The first electron miniband of a GaAs/AlGaAs superlattice with three layers in 9.5 nm

At zero in-plane momentum, an electron's envelope u(z) has H = −(d/dz) p (d/dz) + V, with p = (38.1/m) meV nm² for a relative mass m. These model layers repeat without end:

layer | material | d (nm) | V (meV) | m
1 | Al0.4Ga0.6As | 2.5 | 330 | 0.1
2 | GaAs | 6 | 0 | 0.067
3 | Al0.1Ga0.9As | 1 | 85 | 0.075

Enclose miniband 1 for all Bloch vectors, in meV.

All bounds are rounded outwards (lower ones down, upper ones up). Widths, gaps and percentages come from the printed bounds.

A free (Neumann) cut lets u jump, so it can only lower the levels. A hard (Dirichlet) one forces u = 0, and can only raise them. Neither leaves any dependence on the Bloch vector. Cutting all three interfaces leaves boxes with levels V + p(jπ/d)², from j = 0 if free and j = 1 if hard. Here p ≈ 381, 569, 508 and pπ²/d² ≈ 602, 156, 5014. Rounded outwards, the free levels start 0, 85 and the hard ones 156, 624.

Each level is certified by a count. A layer's solution with end values u and w gives ⟨H − E⟩ = a(u² + w²) − 2buw, where q = √(|E − V|/p), a = pq cot qd and b = pq/sin qd (hyperbolic if E < V). Adding these forms gives an exact Schur complement, a cyclic matrix in which neighbouring interfaces couple by −b (the last by +b if u is antiperiodic). So the levels below E number Σ ⌊qd/π⌋, over layers with E > V, plus that matrix's negative pivots (Wittrick–Williams).

By Floquet theory the bottom of miniband 1 is the first periodic level. At E = 52.4, with p and q unrounded in the later columns:

layer | E − V | q | qd | a | b
1 | −277.6 | 0.8536 | 2.134 | 334.46 | 78.08
2 | 52.4 | 0.3036 | 1.821 | −44.18 | 178.18
3 | −32.6 | 0.2533 | 0.253 | 518.82 | 502.61

From the interface before layer 1, the diagonal is 853.28, 290.28, 474.64 and the corner entry −502.61. These rounded entries have pivots 853, 283, 1.1, of the same signs as the exact ones, so the count is 0 + 0 = 0 and the bottom is above 52.4.

The top of miniband 1 is the first antiperiodic level. At E = 64.6:

layer | E − V | q | qd | a | b
1 | −265.4 | 0.8346 | 2.087 | 327.940 | 80.170
2 | 64.6 | 0.3370 | 2.022 | −92.937 | 213.008
3 | −20.4 | 0.2004 | 0.200 | 514.782 | 504.616

From the interface before layer 1, the diagonal is 842.722, 235.003, 421.845 and the corner entry 504.616. These rounded entries have pivots 843, 227, −0.055, of the same signs as the exact ones, so the count is 0 + 1 = 1 and the top is below 64.6.

Bisecting on the same count gives the levels for each choice of cut:

cut at | bottom ≥ | top ≤ | excess over the last row's width | time
every interface | 0 | 156 | 1188% | –
middle of layer 1 only | 52.32 | 64.77 | 2.8% | 51 ms on average
middle of layer 2 only | 49 | 192 | 1081% | –
middle of layer 3 only | 30.6 | 84.7 | 347% | –
no cut | 52.49 | 64.60 | – | 45 ms

With no cut, the bottom is also at most 52.50 and the top at least 64.59, so the width lies in [12.09, 12.11]. Miniband 2 starts in [200.39, 200.40], so the gap above lies in [135.79, 135.81].